Freezing one spin at a time: a lower bound for a 12-site piece of the triangular lattice in the Hubbard model

The sites, with one orbital each, lie on a triangular grid:

   1   2       3
 4   5   6   7   8
   9  10  11
    12

The 21 nearest-neighbour bonds are 1–2, 4–5–6–7–8, 9–10–11, 1–4, 1–5, 2–5, 2–6, 3–7, 3–8, 4–9, 5–9, 5–10, 6–10, 6–11, 7–11, 9–12 and 10–12. The Hamiltonian is H = −t Σ hᵢⱼ + U Σ nᵢ↑nᵢ↓, where hᵢⱼ = Σσ (c†ᵢσ cⱼσ + h.c.) hops along a bond. Here t = 1 and U = 4, so energies are in units of t.

We bound E₀, the lowest energy of this finite lattice model with six electrons, from below using only 12×12 matrices.

Bounds are rounded outwards (lower ones down, upper ones up), unless marked “about”. Gaps and percentages come from the printed numbers.

The one-electron levels are −4.032, −2.451, −1.677, −1.282, −0.091, 0.489, 0.875, 1, 1.386, 1.581, 2 and 2.202, so six free electrons close a shell below a gap of 0.395. Minimizing the one-body part and the interaction separately gives about −16.32. From above, the best determinant found, which breaks spin symmetry with |n↑ − n↓| up to 0.30, gives −13.320 and a Lanczos vector of spin 0 over 48,400 determinants gives E₀ ≤ −14.146, a correlation energy of 0.826.

Every multiplet has a state with three electrons of each spin. Write H = H↑ + H↓, where H↑ has the up spins' one-body terms and half of the interaction. The down electrons don't move in H↑ (a Falicov–Kimball model), so its minimum is found by freezing them on three sites, raising those by 2, and filling the lowest three levels. H↓ has the same minimum. There are 220 patterns, in 175 symmetry classes, and all were bounded in interval arithmetic in 0.01 s. These are the lowest eight and the highest two. A bond is cut if just one of its ends holds a frozen electron.

frozen on | equivalent patterns | bonds cut | moving electrons there | energy ≥
{3, 4, 8} | 1 | 5 | 0.15 | −7.5974
{2, 3, 8} | 1 | 5 | 0.16 | −7.5278
{2, 9, 12} | 1 | 7 | 0.16 | −7.5168
{3, 8, 12} | 1 | 4 | 0.16 | −7.5150
{3, 8, 11} | 1 | 5 | 0.20 | −7.5019
{3, 7, 8} | 1 | 2 | 0.13 | −7.4666
{3, 4, 11} | 2 | 8 | 0.23 | −7.4531
{1, 3, 8} | 1 | 5 | 0.19 | −7.4471
{1, 5, 7} | 1 | 11 | 0.43 | −6.7579
{5, 7, 10} | 1 | 13 | 0.50 | −6.7069

With {3, 4, 8} frozen, the filled levels are −3.930, −2.035 and −1.632, and the next is −0.378. Before rounding, the filled levels add up to the table's first energy, so E₀ ≥ 2×(−7.5974) = −15.1948. That closes 52% of the distance from −16.32 to the upper bound and leaves 127% of the correlation energy.

Nothing yet makes the frozen and the moving electrons share one density, as the two spins do at Sᶻ = 0 in any multiplet. Adding Σ wᵢ(nᵢ↑ − nᵢ↓) to H↑ and subtracting it from H↓ leaves H unchanged, and keeps the halves mirror images. A moving electron now pays wᵢ and a frozen one −wᵢ. The table gives mean densities per spin and site for the pattern above, each rounded on its own, and tuned values of w, with w₁ = 0.

equivalent sites | frozen | moving | trial state | w
1 | 0 | 0.32 | 0.29 | 0
2 | 0 | 0.30 | 0.24 | −0.07
3, 8 | 1 | 0.04 | 0.21 | −0.17
4 | 1 | 0.08 | 0.21 | −0.09
5 | 0 | 0.33 | 0.28 | 0.15
6 | 0 | 0.30 | 0.23 | 0.03
7 | 0 | 0.36 | 0.30 | 0.17
9 | 0 | 0.34 | 0.25 | 0.02
10 | 0 | 0.33 | 0.31 | 0.13
11 | 0 | 0.28 | 0.23 | −0.08
12 | 0 | 0.29 | 0.25 | −0.18

lowest patterns now | bonds cut | filled levels' sum ≥ | Σw over the pattern | energy ≥
{2, 7, 9} | 11 | −7.1829 | 0.12 | −7.3029
{9, 10, 12} | 5 | −7.3319 | −0.03 | −7.3019
{2, 9, 12} | 7 | −7.5315 | −0.23 | −7.3015
{2, 6, 9} | 10 | −7.3207 | −0.02 | −7.3007
{3, 7, 8} | 2 | −7.4706 | −0.17 | −7.3006
{1, 5, 10} | 10 | −7.0173 | 0.28 | −7.2973

So E₀ ≥ 2×(−7.3029) = −14.6058, and the gap shrinks by 56%, to 56% of the correlation energy. For other U and electron numbers N the same steps give:

U | N | a lowest pattern at w = 0 | bonds cut | E₀ ≥ | with tuned w | E₀ ≤ (determinant)
−4 | 6 | {1, 7, 10} | 12 | −21.980 | −21.520 | −19.826
0.5 | 6 | {3, 4, 8} | 5 | −16.086 | −15.962 | −15.921
2 | 6 | {3, 4, 8} | 5 | −15.590 | −15.181 | −14.742
8 | 6 | {3, 4, 8} | 5 | −14.787 | −14.073 | −11.134
16 | 6 | {3, 4, 8} | 5 | −14.456 | −13.663 | −9.393
4 | 2 | {3} | 2 | −8.054 | −7.707 | −7.552
4 | 4 | {2, 12} | 5 | −12.622 | −11.999 | −11.420
4 | 8 | {3, 5, 11, 12} | 13 | −15.682 | −15.280 | −13.530
4 | 10 | {1, 3, 5, 6, 12} | 14 | −13.869 | −13.515 | −11.148
4 | 12 | {1, 3, 5, 6, 9, 11} | 15 | −10.506 | −9.902 | −7.131